Two-sided bounds on the π ionization energies of indole-5,6-quinone

Indole-5,6-quinone, C₈H₅NO₂, has the SMILES O=C1C=C2C=CNC2=CC1=O, whose order numbers its heavy atoms. It is held planar, with these (y, z) in Å: O1 (−1.39, 3.18), C2 (−0.80, 2.12), C3 (−1.49, 0.83), C4 (−0.76, −0.33), C5 (−1.13, −1.73), C6 (0.02, −2.45), N7 (1.13, −1.62), C8 (0.73, −0.29), C9 (1.47, 0.84), C10 (0.78, 2.13), O11 (1.36, 3.20). Hydrogens lie on the outer bisectors, with C–H = 1.09 Å and N–H = 1.01 Å. Ĥ is the Coulomb Hamiltonian of 8 of its 12 valence π electrons (68 electrons in all are frozen) in 8 orbitals: π₃² π₄² π₅² π₆² of Hartree–Fock (RHF) in 6-31G, and the lowest 4 of the 5 virtual π combinations closest to the STO-3G space. Its rounded integrals define a finite-basis problem, not the continuum one. Energies are in eV, with totals counted from E(RHF) = −509.758 Eh. The Fock levels are π₃ −13.99 (30% on O11), π₄ −11.89 (32% on C4), π₅ −11.09, π₆ −8.11 (24% on C3), π₇ 1.60 (15% on O1), π₈ 5.83, π₉ 6.97 (31% on C2) and π₁₀ 8.42 (27% on C5). Percentages are uncertified weights of orbitals on atoms and, below, of vectors in excitations i → a of the RHF determinant (only the largest are listed).

ψ is the lowest of 1764 ¹A′ states (in Cs). Bound the vertical ionization energies I₁ ≤ I₂ ≤ …, counted within each symmetry, to ²A″ states of C₈H₅NO₂⁺ in the same orbitals, with trial spaces of up to n + 1 holes and n particles (1h, 2h1p, …) and sharp floors under higher levels. Bounds are rounded outwards. Widths are taken from the printed bounds; other table entries, intermediate steps and diagnostics use unrounded values.

As exceptions, the intervals for I + ε and comparisons between bounds come from the printed numbers. In the tables, the Ritz value θ₁ is an upper bound, and so is rounded up.

A converged Temple bound fixes ψ's energy at −1.8552. Counted from there, Ritz values θ_j are upper bounds on I_j. Let W be the Gram matrix of their residuals, with W₁₁ = σ₁². Let β_m be level m + 1, rounded down after an untimed diagonalization and proved by a Cholesky factorization, so that I_(m+1) ≥ β_m. If θ_m < β_m, the eigenvalues of the m×m matrix θ_j δ_jk − W_jk/√((β_m − θ_j)(β_m − θ_k)) are lower bounds on I₁ to I_m (Lehmann; Temple for m = 1).

²A″ has 2352 states, beginning with 89% π₆ hole, 54% π₅ hole, 52% π₄ hole and 41% π₆² → π₇, and β₁ = 10.36, β₂ = 11.11 and β₃ = 12.42. The bare π₆ hole has θ = 8.105 + 1.855, and 25% of its variance is from 2h1p terms; its largest part is 5.1% π₃² π₆ → π₇². At 4h3p, θ₁ = 8.152, θ₂ = 10.418, W₁₁ = 1.522, W₂₂ = 2.025 and |W₁₂| = 0.1557. Temple gives I₁ ≥ 8.152 − 1.522/(10.36 − 8.152) ≈ 7.46. For m = 2 the diagonal is 8.152 − 1.522/2.958 = 7.64 and 10.418 − 2.025/0.692 = 7.49, and the coupling 0.1557/√(2.958×0.692) = 0.109, so I₁ ≥ 7.43 and I₂ ≥ 7.69.
space | size | ms | θ₁ | σ₁ | I₁ ≥ (m = 1) | I₁ ≥ (m = 2) | I₁ ≥ (m = 3) | I₂ without β₁ | I₃ without β₂
1h | 4 | 10 | 9.97 | 5.80 | −74.34 | – | – | ≤ 12.95 | ≤ 13.75
2h1p | 68 | 7 | 9.35 | 5.02 | −15.57 | – | – | ≤ 11.80 | ≤ 12.49
3h2p | 412 | 14 | 8.22 | 1.84 | 6.64 | −4.12 | 4.87 | [7.39, 10.64] | [7.57, 11.34]
4h3p | 1176 | 140 | 8.16 | 1.23 | 7.46 | 7.43 | 7.79 | [9.40, 10.42] | [9.68, 11.17]
5h4p | 1940 | 580 | 8.116 | 0.249 | 8.087 | 8.094 | 8.100 | [10.26, 10.37] | [11.00, 11.12]
6h5p | 2284 | 960 | 8.1145 | 0.121 | 8.1079 | 8.1095 | 8.1110 | [10.351, 10.365] | [11.097, 11.114]
At 4h3p, m = 3 is 1.9 times as tight as Temple. At 3h2p, m = 2 is 7.8 times looser than Temple.

The best bounds, including those from β, compare with Koopmans' theorem (ε is the Fock level, as rounded) as follows, for the distinct tabulated levels enclosed to within 2 eV:
state | largest part | I | width/I | Koopmans' −ε | I + ε
1 ²A″ | 89% π₆ hole | [8.1110, 8.1145] | 0.043% | 8.11 | [0.0010, 0.0045]
2 ²A″ | 54% π₅ hole | [10.36, 10.365] | 0.048% | 11.09 | [−0.730, −0.725]
3 ²A″ | 52% π₄ hole | [11.11, 11.114] | 0.036% | 11.89 | [−0.780, −0.776]